Two-sided bounds on the π ionization energies of 3-chlorothiophene

3-Chlorothiophene, C₄H₃ClS, is the planar ring S–CH–C(Cl)–CH–CH, numbered 1 to 5 in that order, with Cl6 on C3. The ring atoms lie on a circle in the yz plane, with z pointing from its centre to S1 and numbers increasing from +z towards +y, and outside bonds are radial. It has S1–C2 = 1.72, C2–C3 = 1.38, C3–C4 = 1.42, C4–C5 = 1.38, C5–S1 = 1.72, C3–Cl6 = 1.74 and C–H = 1.09 Å. Ĥ is the Coulomb Hamiltonian of 8 π electrons (52 more are frozen) in 6 orbitals: π₁² π₂² π₃² π₄² of Hartree–Fock (RHF) in cc-pVDZ, and the 2 virtual π combinations closest to the STO-3G space. Its rounded integrals define a finite-basis problem, not the continuum one. Energies are in eV, with totals counted from E(RHF) = −1010.227 Eh. The Fock levels are π₁ −15.17 (25% on C3), π₂ −13.02 (66% on Cl6), π₃ −9.53, π₄ −9.12 (29% on C2), π₅ 5.43 and π₆ 9.07 (38% on C4). Percentages are uncertified weights of orbitals on atoms and, below, of vectors in excitations i → a of the RHF determinant (only the largest are listed).

ψ is the lowest of 105 ¹A′ states (in Cs). Bound the vertical ionization energies I₁ ≤ I₂ ≤ …, counted within each symmetry, to ²A″ states of C₄H₃ClS⁺ in the same orbitals, with trial spaces of up to n + 1 holes and n particles (1h, 2h1p, …) and sharp floors under higher levels. Bounds are rounded outwards. Widths are taken from the printed bounds; other table entries, intermediate steps and diagnostics use unrounded values.

As exceptions, the intervals for I + ε and comparisons between bounds come from the printed numbers. In the tables, the Ritz value θ₁ is an upper bound, and so is rounded up.

A converged Temple bound fixes ψ's energy at −1.2723. Counted from there, Ritz values θ_j are upper bounds on I_j. Let W be the Gram matrix of their residuals, with W₁₁ = σ₁². Let β_m be level m + 1, rounded down after an untimed diagonalization and proved by a Cholesky factorization, so that I_(m+1) ≥ β_m. If θ_m < β_m, the eigenvalues of the m×m matrix θ_j δ_jk − W_jk/√((β_m − θ_j)(β_m − θ_k)) are lower bounds on I₁ to I_m (Lehmann; Temple for m = 1).

²A″ has 210 states, beginning with 80% π₄ hole, 79% π₃ hole, 78% π₂ hole and 61% π₁ hole, and β₁ = 9.36, β₂ = 12.35 and β₃ = 13.85. The bare π₄ hole has θ = 9.120 + 1.272, and 32% of its variance is from 2h1p terms; its largest part is 11% π₃² π₄ → π₅². At 3h2p, θ₁ = 9.070, θ₂ = 9.414, W₁₁ = 1.566, W₂₂ = 1.590 and |W₁₂| = 0.2360. Temple gives I₁ ≥ 9.070 − 1.566/(9.36 − 9.070) ≈ 3.67. For m = 2 the diagonal is 9.070 − 1.566/3.280 = 8.59 and 9.414 − 1.590/2.936 = 8.87, and the coupling 0.2360/√(3.280×2.936) = 0.0760, so I₁ ≥ 8.57 and I₂ ≥ 8.89.
space | size | ms | θ₁ | σ₁ | I₁ ≥ (m = 1) | I₁ ≥ (m = 2) | I₁ ≥ (m = 3) | I₂ without β₁ | I₃ without β₂
1h | 4 | 0.9 | 10.40 | 4.86 | – | −6.48 | – | [−1.04, 10.81] | ≤ 14.29
2h1p | 36 | 0.9 | 9.82 | 4.00 | – | 0.95 | −47.05 | [4.76, 10.22] | [6.18, 13.49]
3h2p | 120 | 2 | 9.07 | 1.25 | 3.67 | 8.57 | 8.71 | [9.05, 9.42] | [10.77, 12.43]
4h3p | 190 | 3 | 9.04 | 0.742 | 7.33 | 8.85 | 8.91 | [9.286, 9.375] | [11.70, 12.39]
At 3h2p, m = 3 is 15 times as tight as Temple.

The best bounds, including those from β, compare with Koopmans' theorem (ε is the Fock level, as rounded) as follows, for the distinct tabulated levels enclosed to within 2 eV:
state | largest part | I | width/I | Koopmans' −ε | I + ε
1 ²A″ | 80% π₄ hole | [8.91, 9.04] | 1.4% | 9.12 | [−0.21, −0.08]
2 ²A″ | 79% π₃ hole | [9.36, 9.375] | 0.16% | 9.53 | [−0.170, −0.155]
3 ²A″ | 78% π₂ hole | [12.35, 12.39] | 0.32% | 13.02 | [−0.67, −0.63]